Moment hierarchy for the transverse-field Ising ferromagnet on the bond-decorated diamond lattice, h = 1.2

Spins 1/2 with Pauli matrices X, Y, Z sit on the infinite diamond lattice with an extra site on every bond. Its 3D cell has six sites (A1, A2, B1 to B4), and B4(1,0,0) is B4 shifted by (1,0,0) cells. Each cell's eight bonds are equivalent, with J = −1: A1–B1, A1–B2, A1–B3, A1–B4(1,0,0), A2–B1, A2–B2(0,−1,0), A2–B3(0,0,1), A2–B4.
H = Σ J ZᵢZⱼ − h Σ Xᵢ counts each bond once, with h = 1.2. Bound the ground-state energy per site, e.

Bounds and proved ranges are rounded outwards (lower ends down, upper ends up). Gaps and percentages come from the printed numbers.

Let z be the mean of ⟨ZZ⟩ over the bonds and x(A), x(B) those of ⟨X⟩ over each letter's sites. Then e = −(4/3)z − 0.4 x(A) − 0.8 x(B). Squares give a first bound. Products are symmetrized, so that anticommuting strings cancel, and a string outside H is bounded by ±1.
Call A1 site 0 and B1, B2, B3, B4(1,0,0) sites 1 to 4, with T₁ = Z₀Z₁+Z₀Z₂+Z₀Z₃+Z₀Z₄ and T₂ = X₀. For V = −1.49 + 0.28 T₁ + T₂,
  0 ≤ V² = 2.2201 − 0.8344 T₁ − 2.98 T₂ + 0.0784 T₁² + 0.56 T₁T₂ + T₂².
On average T₁ = 4z, T₂ = x(A), T₁² ≤ 16, T₁T₂ = 0 and T₂² = 1, so −3.3376 z − 2.98 x(A) ≥ −4.4745.
Call B1 site 0 and A1, A2 sites 1 to 2, with T₁ = Z₀Z₁+Z₀Z₂ and T₂ = X₀. For V = −1.49 + 0.56 T₁ + T₂,
  0 ≤ V² = 2.2201 − 1.6688 T₁ − 2.98 T₂ + 0.3136 T₁² + 1.12 T₁T₂ + T₂².
On average T₁ = 2z, T₂ = x(B), T₁² ≤ 4, T₁T₂ = 0 and T₂² = 1, so −3.3376 z − 2.98 x(B) ≥ −4.4745.
Multiplying by 0.1342 and 0.2653 and adding gives e ≥ −1.78757 + R, with the remainder R = 0.00004 z − 0.00009 x(A) − 0.00941 x(B) (rounded away from zero). Since z ≥ −1, x(A) ≤ 1 and x(B) ≤ 1, R ≥ −0.00954. So e ≥ −1.7972.

Any state bounds e from above. These repeat a unit along the given cell vectors, perhaps with commuting or disjoint gates on top, so that interval arithmetic can evaluate them on the infinite lattice.
optimized unit | repeated by | e ≤
six unentangled spins | (1,0,0) (0,1,0) (0,0,1) | −1.6233
six spins with 8 commuting gates exp(−iθSᶻSᶻ), one a bond, in local axes | (1,0,0) (0,1,0) (0,0,1) | −1.6291
one 16-site and one 8-site cluster | (1,1,1) (1,0,2) (1,−1,−1) | −1.6277
one 16-site and one 8-site cluster joined by six 4-site gates | (1,1,1) (1,0,2) (1,−1,−1) | −1.6298

The matrix ⟨P†Q⟩ over any list of operators is positive semidefinite in every state. A ground state averaged over symmetries keeps its energy, so entries can be equated under translations and 48 point operations, and many vanish or coincide by spin symmetries and time reversal. Optimizing over the remaining entries, or moments, is a semidefinite program, whose dual certificate is verified in interval arithmetic. Lists are centred on A1 and B1, with 1 included, and reach is the sum of an operator's sites' distances from the centre, in bonds. For example, with A1, B1, B2, B3 as sites 0 to 3, the matrix's real part includes
P \ Q | Z₀ | Z₁ | Z₂ | Z₃ | iY₀
Z₀ | 1 | z | z | z | x(A)
Z₁ | z | 1 | ⟨Z₁Z₂⟩ | ⟨Z₁Z₂⟩ | 0
Z₂ | z | ⟨Z₁Z₂⟩ | 1 | ⟨Z₁Z₂⟩ | 0
Z₃ | z | ⟨Z₁Z₂⟩ | ⟨Z₁Z₂⟩ | 1 | 0
iY₀ | x(A) | 0 | 0 | 0 | 1

rung | operators added (how many at each centre) | moments | e ≥ | relative gap to −1.6298 | uncertified z, x(A), x(B) | seconds
1 | X, Y, Z to reach 1 (15+9); H's own bond strings to reach 1 (4+2) | 13 | −1.6993 | 4.3% | 0.75, 0.49, 0.62 | <0.1
2 | X, Y, Z to reach 4 (99+99); H's own bond strings to reach 7 (32+32) | 155 | −1.6570 | 1.7% | 0.77, 0.43, 0.58 | 0.2
3 | other Pauli strings on bonds to reach 5 (160+112) | 517 | −1.6336 | 0.23% | 0.77, 0.39, 0.57 | 0.9
4 | products of spins two steps apart to reach 2 (90+63) | 896 | −1.6321 | 0.14% | 0.77, 0.38, 0.56 | 2
5 | three-spin products to reach 2 (162+27) | 1352 | −1.6315 | 0.10% | 0.77, 0.38, 0.56 | 5
6 | X, Y, Z to reach 6 (279+297); H's own bond strings to reach 9 (68+50); other Pauli strings on bonds to reach 7 (256+256); three-spin products to reach 3 (270+189) | 4204 | −1.6306 | 0.049% | 0.78, 0.37, 0.56 | 52
Three-spin products live on connected triples.

Starting from rung 5's −1.6315, each group of operators is either dropped or extended by one shell, and the extensions' gains were used to choose rung 6:
operators | e ≥ if dropped | next reach (how many) | moments | e ≥ if extended
X, Y, Z | −1.6324 | 5 (207+153) | 1854 | −1.6312
H's own bond strings | −1.6315 | 9 (68+50) | 1546 | −1.6315
other Pauli strings on bonds | −1.6324 | 7 (256+256) | 2126 | −1.6312
products of spins two steps apart | −1.6318 | 4 (198+171) | 1991 | −1.6313
three-spin products | −1.6321 | 3 (270+189) | 1764 | −1.6312

Rung 6 raises the −1.7972 worked out above to −1.6306, with a separate certificate that isn't printed. So −1.6306 ≤ e ≤ −1.6298. Quantum Monte Carlo on 1296 sites at temperature 1/10 gives an uncertified −1.6303 ± 0.0003. Minimizing and maximizing a mean under rung 5 and e ≤ −1.6298 bounds it too.
symmetry-averaged mean | rung 6, uncertified | best trial state | proved range
z | 0.776 | 0.779 | 0.738 to 0.807
x(A) | 0.372 | 0.367 | 0.322 to 0.430
x(B) | 0.558 | 0.556 | 0.518 to 0.603
ZZ on A1–A2 (2 steps) | 0.849 | not run | 0.796 to 0.889
ZZ on A1–B4 (3 steps) | 0.759 | not run | 0.712 to 0.796
ZZ on A1–A1(1,0,0) (4 steps) | 0.847 | not run | 0.792 to 0.888

At other values of h, rung 5 and a state with commuting gates, its repeating unit and angles chosen afresh for each row, give these bounds, beside the rung's uncertified means:
h | e ≥ | e ≤ | relative gap | z | x(A) | x(B) | ZZ on A1–A2
0.45 | −1.3755 | −1.3753 | 0.015% | 0.97 | 0.12 | 0.22 | 0.99
0.7 | −1.4349 | −1.4347 | 0.014% | 0.92 | 0.19 | 0.34 | 0.96
0.95 | −1.5201 | −1.5193 | 0.053% | 0.86 | 0.27 | 0.45 | 0.92
1.45 | −1.7704 | −1.7642 | 0.35% | 0.66 | 0.50 | 0.67 | 0.72
1.7 | −1.9389 | −1.9261 | 0.66% | 0.52 | 0.65 | 0.78 | 0.52
2.2 | −2.3600 | −2.3459 | 0.60% | 0.26 | 0.88 | 0.93 | 0.13